Delsarte–Yudin bounds for 50 axes on ℝP² with the Riesz repulsion 1/r²

N = 50 undirected axes in ℝ³ act as classical particles. Two at an angle θ have the distance r = sin θ. The energy E sums 1/r² over all 1225 pairs, and E₀ is its minimum.

Bounds are rounded outwards (lower ones down, upper ones up) after allowing for numerical error, which can move even a round value. Gaps come from the printed bounds.

With t = cos²θ, a pair has f(t) = 1/(1 − t). The zonal polynomials of ℝP² are P₁ = (3t − 1)/2, P₂ = (35t² − 30t + 3)/8, P₃ = (231t³ − 315t² + 105t − 5)/16, P₄ = (6435t⁴ − 12012t³ + 6930t² − 1260t + 35)/128, P₅ = (46189t⁵ − 109395t⁴ + 90090t³ − 30030t² + 3465t − 63)/256, P₆ = (676039t⁶ − 1939938t⁵ + 2078505t⁴ − 1021020t³ + 225225t² − 18018t + 231)/1024, … By the addition theorem, each structure factor S_k = 1 + (1/25) Σ_pairs P_k(t) is a sum of squares. For h = Σ c_k P_k,
E = 1250 c₀ − 25 h(1) + Σ_pairs (f − h) + 25 Σ_(k≥1) c_k S_k,
so E₀ ≥ 1250 c₀ − 25 h(1) if h ≤ f and c₁, c₂, … ≥ 0.

Where should h touch f? The uniform moments are ⟨t^j⟩ = 1/3, 1/5, 1/7, 1/9, 1/11, 1/13, 1/15, 1/17, 1/19, … If S₁ to S_m vanished, a particle's 49 partners would have Σ t^j = 50⟨t^j⟩ − 1 = 47/3, 9, 43/7, 41/9, 39/11, 37/13, 7/3, 33/17, 31/19, … up to j = m. Rule m, the Gauss or Radau quadrature for these sums, puts w partners at each root t of a polynomial. As f's derivatives are nonnegative, its Hermite interpolant there is an h ≤ f. Each has c_k ≥ 0, and proves E₀ ≥ 25 Σ w f. The last column is the rule's own 1 + Σ w P_(m+1)(t), which no real configuration can make negative. All entries are calculated from the unrounded t and w.
m | polynomial | t (w) | f(t) | lower bound | S_(m+1)
1 | 147t − 47 | 0.320 (49) | 1.470 | 1800 | −17
2 | t(47t − 27) | 0 (21.73), 0.574 (27.27) | 1.000, 2.350 | 2145 | −14
3 | 77t² − 63t + 6 | 0.110 (31.82), 0.708 (17.18) | 1.124, 3.426 | 2365 | −12
4 | t(126t² − 133t + 27) | 0 (13.83), 0.274 (23.3), 0.781 (11.87) | 1.000, 1.378, 4.572 | 2505 | −9.6
5 | 1617t³ − 2079t² + 651t − 29 | 0.053 (22.62), 0.409 (17.52), 0.823 (8.85) | 1.056, 1.693, 5.650 | 2589.9 | −7.7
6 | t(12441t³ − 18711t² + 7875t − 805) | 0 (9.99), 0.151 (18.3), 0.507 (13.6), 0.847 (7.11) | 1.000, 1.178, 2.027, 6.516 | 2635.5 | −5.5
7 | 14157t⁴ − 24024t³ + 12474t² − 2016t + 49 | 0.029 (16.95), 0.242 (14.84), 0.567 (11.01), 0.858 (6.21) | 1.030, 1.320, 2.311, 7.039 | 2654.82 | −2.4
8 | t(17017t⁴ − 30888t³ + 18018t² − 3696t + 189) | 0 (6.88), 0.075 (13.64), 0.291 (12.57), 0.588 (9.94), 0.861 (5.97) | 1.000, 1.082, 1.410, 2.428, 7.180 | 2658.71 | 3.6
At m = 9, 46189t⁵ − 65637t⁴ + 18018t³ + 6006t² − 2079t + 63 has a root outside (0, 1). Rule 8 has S₁₀ = 8.4, S₁₁ = −6.1, S₁₂ = 1.7, S₁₃ = −0.090, S₁₄ = 0.77.

For an explicit h of degree 5, round the nodes to 0.05, 0.05, 0.4, 0.4, 0.8, 0.8 (doubled where h is tangent). Calculated unrounded and shown to 4 decimals, f's divided differences are
order 0: 1.0526, 1.0526, 1.6667, 1.6667, 5, 5
order 1: 1.108, 1.7544, 2.7778, 8.3333, 25
order 2: 1.8467, 2.924, 13.8889, 41.6667
order 3: 3.0779, 14.6199, 69.4444
order 4: 15.3894, 73.0994
order 5: 76.9468
h = 1.0526 + 1.108(t − 0.05) + 1.8467(t − 0.05)² + 3.0779(t − 0.05)²(t − 0.4) + 15.3894(t − 0.05)²(t − 0.4)² + 76.9468(t − 0.05)²(t − 0.4)²(t − 0.8)
= 0.9803 + 1.916t − 12.273t² + 63.2887t³ − 115.4201t⁴ + 76.9468t⁵
= 2.3763 + 4.6717 P₁ + 4.007 P₂ + 2.628 P₃ + 1.3292 P₄ + 0.4265 P₅.
Here f − h = (t − 0.05)²(t − 0.4)²(t − 0.8)² f⁽⁶⁾(ξ)/720 ≥ 0, h(1) = 15.439 and E₀ ≥ 2584.

Rule 8 violates S₁₁ ≥ 0. Linear programs go further, with h ≤ f proved in interval arithmetic.
degree | k > 8 held at S_k ≈ 0 | nearest shells t (w) with w ≥ 0.01, uncertified | lower bound | next S_k ≤ −0.002 (k ≤ 26) | seconds
11 | 11 | 0.309 (11.21), 0.592 (9.66), 0.861 (5.94) | 2659.10 | S₁₂ = −5.3 | 0.07
12 | 11, 12 | 0.364 (7.12), 0.6 (9.03), 0.862 (5.89) | 2659.60 | S₁₃ = −4.4 | 0.07
13 | 11, 12, 13 | 0.452 (4.84), 0.613 (7.68), 0.862 (5.83) | 2660.08 | S₁₄ = −3.3 | 0.08
14 | 11, 12, 13, 14 | 0.511 (5.72), 0.632 (5.63), 0.863 (5.78) | 2660.41 | S₁₅ = −1.6 | 0.08
26 | 11, 12, 13, 14, 15, 18, 21, 22, 23, 24 | 0.535 (6.47), 0.644 (4.36), 0.863 (5.76) | 2660.54 | – | 0.1

The best of 1000 numerical descents has, numerically, the point group C2h, 28 kinds of site and the Delaunay coordinations 5 (×7), 6 (×42), 7 (×1), with t from 1×10⁻⁷ to 0.888. Its verified energy gives 2660.54 ≤ E₀ ≤ 2664.59. Relative to the upper bound, the gap is 32% at degree 1, 19% at 2, 11% at 3, 6.0% at 4, 2.8% at 5, 1.1% at 6, 0.37% at 7, 0.22% at 8, 0.21% at 11, 0.19% at 12, 0.17% at 13, 0.16% at 14 and 0.15% at 26.

Of the remaining gap of 4.05, Σ (f − h) supplies 47.4% (all shares are uncertified, and from unrounded values). Here the trial's pairs are assigned to the relaxed optimum's nearest shell in t, for the first 7 of 10:
r | partners, relaxed | partners, trial | share of gap
0.371 | 5.76 | 5.88 | 44.8%
0.597 | 4.36 | 4.2 | 2.2%
0.682 | 6.47 | 6.88 | 0.4%
0.824 | 6.01 | 4.44 | under 0.1%
0.867 | 3.35 | 5.76 | under 0.1%
0.903 | 5.48 | 4.6 | under 0.1%
0.962 | 5.79 | 4.52 | under 0.1%
The S_k supply 52.6%, with 18.0% from those that the next table leaves out. Forbidding P_k at degree 26 adds the last column to the relative gap. A 0 means zero within the solvers' tolerance.
k | c_k | relaxed S_k | trial S_k | share of gap | loss
1 | 5.84 | 0 | 2.1×10⁻⁵ | 0.1% | 50%
2 | 5.78 | 0 | 0.00073 | 2.6% | 29%
6 | 1.02 | 0 | 0.0063 | 4.0% | 2.1%
7 | 0.411 | 0 | 0.051 | 13.0% | 0.81%
8 | 0.103 | 0 | 0.16 | 10.3% | 0.14%
9 | 0 | 5.4 | 5.5 | 0% | 0
10 | 0 | 2.6 | 1.7 | 0% | 0
11 | 0.0245 | 0 | 0.31 | 4.6% | 0.042%

No slack term can exceed the gap, so a ground state has every r ≥ 0.22 (by interval bounds on the last f − h; the trial's least is 0.335) and S₁ ≤ 4.05/(25c₁) ≤ 0.028.